Testing a 2-RDM bound against second-order perturbation theory: one C≡C bond and one lone pair of ethynol with its C1–C2–O angle at 160°

Ethynol (C₂H₂O, SMILES C#CO, with its heavy atoms numbered from the left), with its C1–C2–O angle set to 160°. It lies in the xy plane. Bond lengths in Å: C1–C2 1.20. We keep 8 electrons in 7 localized RHF/def2-SVP orbitals, and freeze the other 14. Filled in the mean field: 1 = σ(C1–C2), 2 = pz(O), 3 = π(C1–C2), 4 = πz(C1–C2). Empty: 5 = π*(C1–C2), 6 = πz*(C1–C2), 7 = σ*(C1–C2).

H = Σ h_pq E_pq + ½ Σ (pq|rs)(E_pq E_rs − δ_qr E_ps), where E_pq = a_p†a_q + b_p†b_q, and a and b annihilate up and down electrons. Our bounds are for this finite model, defined by these rounded integrals, with h_pq = h_qp, (pq|rs) = (qp|rs) = (rs|pq) and all others zero. Repulsion integrals under 6 were replaced by their mean field. All energies are in millihartree.
h11 = −4352, h22 = −2967, h33 = −3341, h44 = −3322, h55 = −3039, h66 = −3034, h77 = −2727, h13 = 41, h15 = −42, h17 = 79, h24 = −104, h26 = 111, h35 = 152, h37 = 1, h46 = 177, h57 = 5
(11|11) = 759, (11|22) = 280, (11|33) = 548, (11|44) = 550, (11|55) = 533, (11|66) = 531, (11|77) = 722, (22|22) = 745, (22|33) = 275, (22|44) = 269, (22|55) = 301, (22|66) = 333, (22|77) = 295, (33|33) = 486, (33|44) = 446, (33|55) = 487, (33|66) = 450, (33|77) = 546, (44|44) = 488, (44|55) = 451, (44|66) = 482, (44|77) = 547, (55|55) = 517, (55|66) = 473, (55|77) = 560, (66|66) = 513, (66|77) = 557, (77|77) = 745
(13|13) = 85, (14|14) = 86, (15|15) = 30, (16|16) = 30, (17|17) = 132, (24|24) = 7, (26|26) = 38, (34|34) = 20, (35|35) = 136, (36|36) = 15, (37|37) = 34, (45|45) = 14, (46|46) = 130, (47|47) = 34, (56|56) = 20, (57|57) = 49, (67|67) = 47
(11|13) = −14, (11|15) = 14, (11|17) = −7, (11|26) = −46, (11|35) = −8, (11|37) = −9, (11|46) = −12, (11|57) = 6, (22|13) = −7, (22|17) = −35, (22|24) = 14, (22|26) = 107, (22|35) = −67, (22|37) = 9, (22|46) = −71, (22|57) = −17, (33|17) = −7, (33|26) = −34, (33|35) = −13, (33|37) = −9, (33|46) = −11, (44|13) = −7, (44|15) = 7, (44|17) = 6, (44|26) = −42, (44|35) = 6, (44|46) = 6, (55|26) = −33, (55|57) = 9, (66|17) = −17, (66|26) = −34, (66|35) = −20, (66|46) = −23, (77|13) = −10, (77|15) = 13, (77|26) = −48, (77|35) = −7, (77|37) = −6, (77|46) = −9, (77|57) = 7
(13|17) = −8, (13|35) = −15, (13|46) = −8, (13|57) = 57, (14|16) = −6, (14|27) = −7, (14|36) = −7, (14|67) = 58, (15|35) = 8, (15|37) = 29, (16|47) = 30, (16|67) = −6, (17|24) = −18, (17|35) = 101, (17|46) = 100, (17|57) = 9, (24|35) = −21, (24|46) = −26, (26|35) = −6, (26|46) = −6, (27|67) = −6, (34|56) = 18, (35|46) = 105, (36|45) = 14, (46|57) = 8

To see why a bound on the energy E of the lowest singlet is loose, we weaken the correlation. Let F = Σ ε_p n_p, where ε is the diagonal of the Fock matrix, and replace H by F + λ(H − F). Does the bound get the energy right to second order in λ, and which conditions make it do so? The variational 2-RDM (two-electron reduced density matrix) lower bound, or bootstrap, is a semidefinite program. Its unknowns are the one- and two-body moments (expectation values), and it minimizes ⟨H⟩ under conditions that the true state meets. The moments that it finds, the minimizer, need not be those of any state. They can be taken real, and averaged over spin rotations and the changes of orbitals' signs that leave H unchanged. We start with the sum rules ⟨N⟩ = 8, ⟨E_pq N⟩ = 8⟨E_pq⟩ and ⟨S²⟩ = 0, and with ⟨O†O⟩ ≥ 0 for every O that removes two electrons (the P condition), adds two (Q) or moves one (G). At each step we try further conditions, shortlist them by their results, and from that list keep the cheapest that gains at least two thirds as much as the best, as λ → 0 when we aim at weak coupling and otherwise at λ = 1.

For orbital 1, say, α1 = a1†a1, β1 = b1†b1, α1′ = 1 − α1, n1 = E11, m1 = 2 − n1, S1 is its spin, and z1, s1 and d1 project on zero, single and double occupation. A configuration lists the number of electrons in each orbital. The upper bound comes from a trial state, here the lowest singlet eigenvector, at −16498.119. Its main configurations, with their weights rounded down, are 2222000 94.0%, 2211110 1.7%, 2202200 1.5%, 2220020 1.3%, 1212101 0.36%, 1221011 0.35%. Numbers are computed in floating point unless they are called proved. Proved bounds are rounded outwards. Unproved energies and gains can be off by 1 in their last digit, as we round them so that they add up. Working uses the printed numbers, an expectation value given without working uses the unrounded moments, and a 0 may be a small number rounded.

The ε_p = h_pp + Σ_i [2(pp|ii) − (pi|pi)], summed over filled i, are −1008, −581, −422, −417, 325, 345 and 1293. The mean-field determinant has ⟨H⟩ = −16410.
Second-order perturbation theory lowers the energy by λ² times the sum over excitations of a squared matrix element divided by the rise in F. That is 4(105² − 105·14 + 14²)/1509 ≈ 25.85 for 34→56, 136²/1494 ≈ 12.38 for 33→55, 130²/1524 ≈ 11.09 for 44→66, 4(29² − 29·101 + 101²)/3048 ≈ 10.65 for 13→57, 4(30² − 30·100 + 100²)/3063 ≈ 10.32 for 14→67, 132²/4602 ≈ 3.79 for 11→77, 38²/1852 ≈ 0.78 for 22→66, 34²/3420 ≈ 0.34 for 44→77 and 1.48 for the rest, which add up to 76.68.

At λ = 1, ½ and ¼, the lowest singlet's energy less the determinant's, divided by λ², is −88.119, −80.889 and −78.568. The gaps that P, Q and G leave, divided by λ², are 3.939, 1.795 and 1.296. Their limit as λ → 0 comes from another semidefinite program, for the first- and second-order changes in the moments, and is 1.076. It isn't zero, so P, Q and G get even the second-order energy wrong.

Step 1. We aim at weak coupling, and look at λ = ¼, with the lowest eigenvector there as the trial state. We show a few of the moments, rounded, in units of 10⁻⁶. We mostly pick ones that differ a lot from the trial state's, or that a test below depends on.
moment | meaning | trial state | minimizer
z1 | σ(C1–C2) empty | 72 | 126
m1n5 | holes in σ(C1–C2) times electrons in π*(C1–C2) | 260 | 464
m1n7 | holes in σ(C1–C2) times electrons in σ*(C1–C2) | 653 | 701
m2n5 | holes in pz(O) times electrons in π*(C1–C2) | 5 | 156
n5n6 | electrons in π*(C1–C2) times electrons in πz*(C1–C2) | 1104 | 1545
S1·S6 | spin correlation of σ(C1–C2) and πz*(C1–C2) | 46 | 87
E53E64 | electrons from π(C1–C2) to π*(C1–C2) and from πz(C1–C2) to πz*(C1–C2) | −65301 | −67599
Against the trial state, the minimizer changes the terms of H that move no electrons by +0.096. Among the others, it saves most on moving two electrons from π(C1–C2) and πz(C1–C2) to π*(C1–C2) and πz*(C1–C2) (−0.118), then a pair from σ(C1–C2) to π*(C1–C2) (−0.042), then two electrons from σ(C1–C2) and πz(C1–C2) to πz*(C1–C2) and σ*(C1–C2) (−0.037).
With K = n5 + n6 + n7 electrons excited, ⟨K(K − 1)⟩/⟨K⟩ would be 1 for double excitations alone. It is 1.00 in the trial state and 1.20 in the minimizer, whose excitations come in larger bunches.

To leading order, a double excitation's probability is the square of its amplitude, the moment that moves two electrons from given filled to given empty spin orbitals. So the sum of those squares, divided by half the number of excited electrons, should be at most 1 to that order. It is 0.999 in the trial state and 1.015 in the minimizer, which gets more amplitude than it pays for in excited electrons.

To find the numbered tests, we scan thousands of simple inequalities at the minimizer, and pick a few that it breaks, favouring short ones with a large estimated gain.

(1) An odd number of electrons in σ(C1–C2), π*(C1–C2) and σ*(C1–C2) leaves a net spin. With Y = m1 − n5 − n7 + 1 and T = S1 + S5 + S7, Y + 2Tz is odd, so its square is at least 1, and averaging over rotations gives 3Y² + 4T² ≥ 3.
⟨Y²⟩ = ⟨1 + 3 m1 − n5 − n7 + 2 z1 + 2 d5 + 2 d7 − 2 m1n5 − 2 m1n7 + 2 n5n7⟩ = 1000000 + 3(595) − 2592 − 571 + 2(126) + 2(605) + 2(84) − 2(464) − 2(701) + 2(282) = 998486
⟨T²⟩ = ⟨¾ s1 + ¾ s5 + ¾ s7 + 2 S1·S5 + 2 S1·S7 + 2 S5·S7⟩ = ¾(343) + ¾(1382) + ¾(402) + 2(65) + 2(−266) + 2(−68) ≈ 1057
⟨3Y² + 4T² − 3⟩ = 3(998486) + 4(1057) − 3000000 = −314, which is impossible. The trial state gives 387.

(2) W = S1·S7 − S1·S6 vanishes unless σ(C1–C2) has an unpaired electron. If only orbital 7 has one too, W ≥ −¾, and if only 6 has, W ≥ −¼. If both have, W is 0 in the quartet and ±½√3 in the doublets. So, rounding down, W ≥ −⅞ s1.
⟨⅞ s1 + S1·S7 − S1·S6⟩ = ⅞(343) + (−266) − 87 ≈ −53, which is impossible. The trial state gives 56.

Erdahl's T1 condition is ⟨O†O + OO†⟩ ≥ 0 for any sum O of products of three annihilators. The three-body terms cancel. T2 is like T1, but for products of a creator followed by two annihilators. T2′ extends T2 by letting each of its two squares add its own single annihilators, on any of the same orbitals, to O. Three sets in braces give the orbitals for each of O's three factors. Doublet or quartet limits O to that spin. We can ask that a few orbitals have a positive reduced density matrix, with only the electron numbers and spins that the other orbitals can complete. Its higher moments are new unknowns, shared with any other condition on those orbitals.
A condition's cost is its number of Lagrange multipliers: one for an equation or inequality, and r(r + 1)/2 for each spin block with r rows, which makes 3724 for P, Q and G.
Several candidates are chosen in advance, with each factor on all the filled or all the empty orbitals. They include two blocks of T2′ that we already expect, together, to get the second order right. To search for good orbitals for another condition, we estimate the gains of many choices at the λ that we look at, solve with up to three of the most promising, and list the best at that λ. Other candidates may just take the orbitals of a numbered test. In all we solve with 16 conditions, and list 13.
condition | cost | gap/λ² at 1 | at ½ | at ¼ | as λ → 0
(1) for every choice of orbitals | 35 | 3.939 | 1.780 | 1.275 | 1.054
density matrix of {1,6,7} | 105 | 3.777 | 1.745 | 1.253 | 1.024
T1 on {1,2,3,4}{5,6,7}{5,6,7} | 744 | 3.307 | 1.460 | 1.034 | 0.870
density matrix of {1,3,5,7} | 902 | 3.194 | 1.336 | 0.889 | 0.696
T2 on {5,6,7}†{1,2,3,4}{1,2,3,4} | 1347 | 3.939 | 1.795 | 1.296 | 1.076
T2′ on {1,2,3,4}†{5,6,7}{5,6,7} | 1353 | 3.135 | 1.239 | 0.792 | 0.612
density matrices of {1,3,5,7} and {1,4,6,7} | 1804 | 2.847 | 1.028 | 0.588 | 0.401
T1 on {1,3,5,7}{1,5,6,7}{1,4,5,6,7} | 1980 | 2.783 | 1.200 | 0.837 | 0.721
T2′ on {5,6,7}†{1,2,3,4}{1,2,3,4} | 2124 | 2.596 | 0.979 | 0.594 | 0.418
T2′ on {1,6}†{1,3,6}{2,4,5,7} | 2253 | 3.417 | 1.487 | 1.029 | 0.870
T2′ on {1,2,3,4}†{5,6,7}{5,6,7} plus T2′ on {5,6,7}†{1,2,3,4}{1,2,3,4} | 3477 | 2.307 | 0.617 | 0.227 | 0.000
T2 on {1,2,3,4}†{1,2,3,4}{5,6,7} | 5832 | 3.056 | 1.349 | 0.958 | 0.814
doublet T1 | 6328 | 2.333 | 0.968 | 0.623 | 0.504
The cheapest that gets the second order right, to these digits, is T2′ on {1,2,3,4}†{5,6,7}{5,6,7} plus T2′ on {5,6,7}†{1,2,3,4}{1,2,3,4}. We keep T2′ on {1,2,3,4}†{5,6,7}{5,6,7} plus T2′ on {5,6,7}†{1,2,3,4}{1,2,3,4}.

Step 2. We aim at full strength, and look at λ = 1. The unit is now 10⁻⁴.
moment | meaning | trial state | minimizer
z3 | π(C1–C2) empty | 167 | 206
m1n7 | holes in σ(C1–C2) times electrons in σ*(C1–C2) | 129 | 164
m3m4 | holes in π(C1–C2) times holes in πz(C1–C2) | 227 | 320
m3n5 | holes in π(C1–C2) times electrons in π*(C1–C2) | 876 | 993
E53E64 | electrons from π(C1–C2) to π*(C1–C2) and from πz(C1–C2) to πz*(C1–C2) | −2502 | −2601
Against the trial state, the minimizer changes the terms of H that move no electrons by +4.22. Among the others, it saves most on moving two electrons from π(C1–C2) and πz(C1–C2) to π*(C1–C2) and πz*(C1–C2) (−1.81), then a pair from πz(C1–C2) to πz*(C1–C2) (−1.37), then a pair from π(C1–C2) to π*(C1–C2) (−1.22).
⟨K(K − 1)⟩/⟨K⟩ is 1.39, against 1.10 in the trial state.

(3) This tests the amplitude for moving two electrons from πz(C1–C2) and π*(C1–C2) to π(C1–C2) and πz*(C1–C2) with the T1 operators u = a3a5b5, v = a4a5b6 and w = a3a6b6, writing (u,v) for ⟨u†v + vu†⟩.
(u,u) = ⟨α3α5β5 + α3′α5′β5′⟩ = ⟨½ m3 + d5 − ½ m3n5⟩ = ½(590) + 199 − ½(993) = −2.5, which is already impossible
(v,v) = ⟨α4α5β6 + α4′α5′β6′⟩ = ⟨½ m4 − ¼ m4n5 − ¼ m4n6 + ¼ n5n6 + ⅓ S4·S5 − ⅓ S4·S6 − ⅓ S5·S6⟩ = ½(571) − ¼(313) − ¼(946) + ¼(311) + ⅓(31) − ⅓(−118) − ⅓(−48) ≈ 114
(w,w) = ⟨α3α6β6 + α3′α6′β6′⟩ = ⟨½ m3 + d6 − ½ m3n6⟩ = ½(590) + 194 − ½(306) = 336
(u,v) = ⟨a4†b6†b5a3⟩ = ⟨⅓ E43E65 + ⅙ E63E45⟩ = ⅓(−103) + ⅙(−89) ≈ −49
(u,w) = ⟨a6†b6†b5a5⟩ = ⟨½ E65²⟩ = ½(79) = 39.5
(v,w) = ⟨a3†a6†a5a4⟩ = ⟨⅙ E34E65 − ⅙ E64E35⟩ = ⅙(−518) − ⅙(701) ≈ −203
For O = 2u + 2v + w, (O,O) = 4(−2.5) + 4(114) + 336 + 8(−49) + 4(39.5) + 4(−203) = −264, which is impossible. The trial state gives 75.

(4) An odd number of electrons in σ(C1–C2) and pz(O) leaves a net spin. With Y = m1 − m2 − 2 n7 + 1 and T = S1 + S2, Y + 2Tz is odd, so 3Y² + 4T² ≥ 3.
⟨Y²⟩ = ⟨1 + 3 m1 − m2 + 2 z1 + 2 z2 + 8 d7 − 2 m1m2 − 4 m1n7 + 4 m2n7⟩ = 10000 + 3(117) − 21 + 2(33) + 2(6) + 8(20) − 2(16) − 4(164) + 4(6) = 9904
⟨T²⟩ = ⟨¾ s1 + ¾ s2 + 2 S1·S2⟩ = ¾(51) + ¾(9) + 2(1) = 47
⟨3Y² + 4T² − 3⟩ = 3(9904) + 4(47) − 30000 = −100, which is impossible. The trial state gives 135.

Braces limit O to some orbitals.
We solve with 12 conditions, and list 7.
condition | cost | gap/λ² at 1 | at ½ | at ¼ | as λ → 0
(4) for every choice of orbitals | 210 | 2.285 | 0.616 | 0.227 | 0.000
density matrix of {3,4,5,6} | 902 | 2.028 | 0.556 | 0.204 | 0.000
T1 on {1,2,3,4}{1,2,3,4}{5,6,7} | 1347 | 1.921 | 0.512 | 0.178 | 0.000
T1 on {1,3,4,5,6,7} | 2695 | 1.524 | 0.397 | 0.141 | 0.000
quartet T2 on {1,3,4,5,6,7} | 4095 | 1.622 | 0.412 | 0.136 | 0.000
T2′ on {3,4,5,6,7}†{3,5,6}{3,4,5,6} | 4120 | 2.044 | 0.573 | 0.213 | 0.000
T2 on {1,2,3,4}†{1,2,3,4}{5,6,7} | 5832 | 1.876 | 0.511 | 0.180 | 0.000
We keep T1 on {1,3,4,5,6,7}.

In one more step we find no promising test that differs much from the earlier ones. We solve with 6 conditions, but the one that we would keep narrows the gap at λ = 1 by only 6%. We stop without it.

At λ = 1 the gap is now 1.524, and the error in the second-order energy has gone from 1.076 to 0.000. Leaving out each addition in turn would lose 1.113 and 0.783 at λ = 1. For comparison, P, Q and G would leave 2.309 with all of T1 at a cost of 6958, or 0.498 with all of T2′ at a cost of 74781.

For the conditions that we kept, the Lagrange multipliers write H as a constant plus terms with nonnegative expectation values (a sum-of-squares certificate, too long to print). Rounding them and the trial state, checking in exact arithmetic and rounding the result outwards proves −16499.644 ≤ E ≤ −16498.118.
Evaluating the certificate in the trial state shows where the remaining gap is, rounded so as to add up: 0.005 in P, 0.116 in Q, 0.884 in G, 0.181 in T2′ on {1,2,3,4}†{5,6,7}{5,6,7} plus T2′ on {5,6,7}†{1,2,3,4}{1,2,3,4} and 0.338 in T1 on {1,3,4,5,6,7}.